Partition function of an Ising antiferromagnet on a 3×4 patch of the triangular lattice

Spins σ = ±1 on sites a to l have H = −ΣJσσ′ over 23 bonds.
J = −1: ab, ae, af, bc, bf, bg, cd, cg, ch, dh, ef, ei, ej, fg, fj, fk, gh, gk, gl, hl, ij, jk, kl
Bound ln Z at kT = 2.

Bounds are rounded outwards (lower ones down, upper ones up), and the gaps between them come from the printed numbers.

As a trial state, keep only the tree ab, ae, cd, cg, dh, ef, ei, fg, hl, jk, kl. Correlations multiply along it, with t = tanh(1/2) = 0.4621, so the other bonds' J⟨σσ⟩ are: af via e, −t²; bc via aefg, t⁵; bf via ae, t³; bg via aef, −t⁴; ch via d, −t²; ej via fgcdhlk, −t⁸; fj via gcdhlk, t⁷; fk via gcdhl, −t⁶; gh via cd, t³; gk via cdhl, t⁵; gl via cdh, −t⁴; ij via efgcdhlk, t⁹. Gibbs–Bogoliubov adds (−2t² + 2t³ − 2t⁴ + 2t⁵ − t⁶ + t⁷ − t⁸ + t⁹)/T to 12 ln 2 + 11 ln cosh(1/2), so ln Z ≥ 9.496. Retuning the tree's correlations gives 9.529, with dh moving most, to −0.37.

If a random tree contains each bond with probability ρ, then H is the mean of tree models with couplings J/ρ, and convexity bounds ln Z from above. With the three trees
af, bg, cd, cg, ef, ej, fg, gk, hl, ij, kl
ab, ae, bc, ch, dh, fj, gh, gk, gl, ij, jk
ae, af, bf, bg, cd, cg, ei, ej, fk, gh, gl
equally likely, ln Z ≤ 12 ln 2 + (13/3) ln cosh(3/2) + (20/3) ln cosh(3/4) ≤ 13.747. Over all 76,987 spanning trees, ρ is the effective resistance: it runs from 179/461 on fg to about 0.61 on cd. The unrounded values give 13.533.

Any n sites can hold Σρ ≤ n − 1, and within that limit the best ρ evens out |J|/ρ. Taking the densest part each time, and then contracting it, gives the bonds among a, b, c, e, f, g, h, j, k, l, with Σ|J| = 19 for nine tree bonds; then cd, dh, ei, ij, with Σ|J| = 4 for two tree bonds. So ln Z ≤ 12 ln 2 + 9 ln cosh(19/18) + 2 ln cosh(1) ≤ 13.476, whatever the signs.

Splitting Z by the relative signs of some spins merges them into one, which feels the sum of their fields. Each line bounds one branch's ln Z with its own best ρ, after any constant ΣJσσ′/T among the merged spins.
f = g: field −a − 2b − c − e − h − j − 2k − l; −1/2 + 11 ln 2 + 8 ln cosh(9/8) + 2 ln cosh(1) ≤ 12.249
f = −g: field −a + c − e + h − j + l; 1/2 + 11 ln 2 + 10 ln cosh(9/10) ≤ 11.723
f = g = b: field −2a − 2c − e − h − j − 2k − l; −3/2 + 10 ln 2 + 7 ln cosh(8/7) + 2 ln cosh(1) ≤ 10.125
f = g = −b: field −e − h − j − 2k − l; 1/2 + 10 ln 2 + 6 ln cosh(1) + 2 ln cosh(3/4) + ln cosh(1/2) ≤ 10.671
f = −g = b: field −2a − e + h − j + l; 1/2 + 10 ln 2 + 4 ln cosh(1) + 3 ln cosh(5/6) + 2 ln cosh(3/4) ≤ 10.623
f = −g = −b: field 2c − e + h − j + l; 1/2 + 10 ln 2 + 4 ln cosh(1) + 4 ln cosh(7/8) + ln cosh(1/2) ≤ 10.656
f = g = b = k: field −2a − 2c − e − h − 2j − 2l; −5/2 + 9 ln 2 + 6 ln cosh(7/6) + 2 ln cosh(1) ≤ 8.00233
f = g = b = −k: field −2a − 2c − e − h; −1/2 + 9 ln 2 + 5 ln cosh(1) + 2 ln cosh(3/4) + ln cosh(1/2) ≤ 8.54388
f = g = −b = k: field −e − h − 2j − 2l; −1/2 + 9 ln 2 + 5 ln cosh(1) + 2 ln cosh(3/4) + ln cosh(1/2) ≤ 8.54388
f = g = −b = −k: field −e − h; 3/2 + 9 ln 2 + 4 ln cosh(3/4) + 4 ln cosh(1/2) ≤ 9.25185
f = −g = b = k: field −2a − e + h − 2j; 1/2 + 9 ln 2 + 3 ln cosh(7/6) + ln cosh(1) + 2 ln cosh(3/4) + 2 ln cosh(1/2) ≤ 9.62709
f = −g = b = −k: field −2a − e + h + 2l; 1/2 + 9 ln 2 + 4 ln cosh(1) + 4 ln cosh(3/4) ≤ 9.50652
f = −g = −b = k: field 2c − e + h − 2j; 1/2 + 9 ln 2 + 6 ln cosh(1) + 2 ln cosh(1/2) ≤ 9.58124
f = −g = −b = −k: field 2c − e + h + 2l; 1/2 + 9 ln 2 + 3 ln cosh(7/6) + ln cosh(1) + 2 ln cosh(3/4) + 2 ln cosh(1/2) ≤ 9.62709
The table sums Z over these branches and those of further splits, giving each its own retuned tree for the lower bound. The spins are picked greedily for the upper bound, in an untimed search. Gaps are relative to ln Z − 12 ln 2, which by enumeration is 1.875.
spins merged | ln Z ≥ | ln Z ≤ | gap | time
fg | 9.686 | 12.714 | 161% | 0.1 s
fgb | 9.869 | 11.929 | 110% | 0.2 s
fgbk | 9.995 | 11.314 | 70% | 0.3 s
fgbke | 10.024 | 11.013 | 53% | 0.5 s
fgbkeh | 10.052 | 10.690 | 34% | 0.9 s
fgbkehc | 10.122 | 10.441 | 17% | 1 s
fgbkehci | 10.192 | 10.193 | 0.053% | 0.2 s

Of twelve rings of 3 bonds, all are frustrated; of 13 rings of 4 bonds, none is frustrated. Enumeration gives the levels −11 (×2), −9 (×66), −7 (×290), −5 (×490), … and ln Z = 10.193. Bethe's choice ρ = 1 gives 11.080, which the bounds already show to be too high. At other temperatures, without branching, ln Z is bounded as follows.
T | tree ≥ | exact | reweighted ≤
8 | 8.40 | 8.48 | 8.69
4 | 8.63 | 8.89 | 9.76
1 | 12.76 | 13.87 | 23.87
1/2 | 22.82 | 23.20 | 46.70